Temple and Lehmann bounds for a linear potential with an exponential centre in the p wave

In the continuum in three dimensions, H = −∇² + V(r) (ħ = 1, mass ½), with V(r) = r − 10e^(−3r). Bound the lowest level E with ℓ = 1, using N-term polynomials in r times r² e^(−1.25r) or in r² times r² e^(−0.25r²) as reduced radial functions. Errors are relative to the kinetic energy.

Bounds are rounded outwards (lower ones down, upper ones up), and Temple's parameter ρ is rounded down. Errors and the gap come from the printed numbers.

Temple's bound, E ≥ ⟨H⟩ − σ²/(ρ − ⟨H⟩) with σ² = ⟨H²⟩ − ⟨H⟩², follows from (H − E)(H − ρ) ≥ 0. It needs a ρ above ⟨H⟩ and no higher than the rest of this sector's spectrum. Interval arithmetic shows V + 2/r² ≥ 8.0597 + 0.03545381/sinh²(0.19r) − 6.766584 sech²(0.19r). That Pöschl–Teller potential, a constant plus α²s(s − 1)/sinh²(αr) − α²b(b + 1) sech²(αr) with α = 0.19, s = 1.61 and b = 13.2, adds −α²(b − s − 2n)² to that constant for n nodes. It therefore has its second level at 8.0597 − (0.19·9.59)² ≈ 4.740, so take ρ = 4.73. For reference, node counting gives 3.2662454 < E < 3.2662455, with a kinetic energy near 1.24. The tables give the N-term Ritz upper bound, that state's variance and Temple bound, and Lehmann's lower bound. Brackets give errors from the middle of the node count's interval.

For u = r² e^(−1.25r), Hu/u = 5/r − 1.5625 + r − 10e^(−3r). ⟨1/r⟩ = 5/8 = 0.625, ⟨r⟩ = 2 and ⟨e^(−3r)⟩ = 3125/161051 ≈ 0.0194038, so ⟨H⟩ ≈ 3.368462. The square is 25/r² − 15.625/r + 12.44140625 − 3.125r + r² − 100e^(−3r)/r + 31.25e^(−3r) − 20r e^(−3r) + 100e^(−6r), so ⟨H²⟩ ≈ 13.020833 − 9.765625 + 12.441406 − 6.250000 + 4.800000 − 2.668021 + 0.606368 − 0.352796 + 0.220093 ≈ 12.05226 and σ² ≈ 0.70572. Temple subtracts 0.70572/1.3615 ≈ 0.5183.
With u normalized and ru added, the matrices of 1, H and H² are S ≈ [[1, 2], [2, 4.8]], H ≈ [[3.36846, 6.4986], [6.4986, 16.7476]] and G ≈ [[12.0523, 20.6562], [20.6562, 60.5443]]. From the unrounded entries, Ritz's equation is λ² − 8.65222λ + 17.7271 ≈ 0. Lehmann's bound, the best Temple bound in the span, is the root below ρ of det(G − ρH − λ(H − ρS)), here λ² − 16.9373λ + 44.2346 ≈ 0.
N | Ritz | its σ² | its Temple bound | Lehmann
1 | 3.37 (8.4%) | 0.706 | 2.85 (34%) | 2.85 (34%)
2 | 3.333 (5.4%) | 0.293 | 3.12 (12%) | 3.226 (3.2%)
3 | 3.2709 (0.38%) | 0.0347 | 3.247 (1.6%) | 3.2563 (0.80%)
4 | 3.2704 (0.34%) | 0.0465 | 3.238 (2.3%) | 3.2585 (0.62%)
6 | 3.26644 (0.016%) | 0.00775 | 3.2611 (0.41%) | 3.2641 (0.17%)
8 | 3.266306 (0.0049%) | 0.00175 | 3.2651 (0.092%) | 3.26587 (0.030%)
At N = 8 (90 ms), the Ritz state's innermost 1% of probability carries 74% of σ², and its outermost 1% carries 14%. The node count's ρ = 4.78 would take Lehmann's bound to 3.26607 (0.014%).

For u = r² e^(−0.25r²), Hu/u = 2.5 + r − 0.25r² − 10e^(−3r). ⟨r⟩ = 8√2/(3√π) ≈ 2.1276922, ⟨r²⟩ = 5 and ⟨e^(−3r)⟩ ≈ 0.0088993975, so ⟨H⟩ ≈ 3.2886982. The square is 6.25 + 5r − 0.25r² − 0.5r³ + 0.0625r⁴ − 50e^(−3r) − 20r e^(−3r) + 5r²e^(−3r) + 100e^(−6r), so ⟨H²⟩ ≈ 6.250000 + 10.638461 − 1.250000 − 6.383076 + 2.187500 − 0.444970 − 0.205393 + 0.068440 + 0.057348 ≈ 10.918310 and σ² ≈ 0.102774. Temple subtracts 0.102774/1.44130 ≈ 0.07131.
Adding r²u gives S ≈ [[1, 5], [5, 35]], H ≈ [[3.2887, 16.3793], [16.3793, 130.538]] and G ≈ [[10.9183, 53.9364], [53.9364, 508.827]]. From the unrounded entries, Ritz's equation is λ² − 8.18494λ + 16.1018 ≈ 0. Lehmann's is λ² − 9.73330λ + 20.9730 ≈ 0.
N | Ritz | its σ² | its Temple bound | Lehmann
1 | 3.289 (1.8%) | 0.103 | 3.217 (4.0%) | 3.217 (4.0%)
2 | 3.289 (1.8%) | 0.101 | 3.218 (3.9%) | 3.220 (3.7%)
3 | 3.2724 (0.50%) | 0.0548 | 3.234 (2.6%) | 3.248 (1.5%)
4 | 3.2708 (0.37%) | 0.0475 | 3.238 (2.3%) | 3.248 (1.5%)
6 | 3.2682 (0.16%) | 0.0296 | 3.247 (1.6%) | 3.254 (0.99%)
8 | 3.26721 (0.078%) | 0.0198 | 3.253 (1.1%) | 3.2573 (0.72%)
At N = 8 (2.1 s), the Ritz state's innermost 1% of probability carries 66% of σ², and its outermost 1% carries 4%.

With ρ = 4.73, the tables give at best 3.26587 ≤ E ≤ 3.266306, a gap of 0.035%.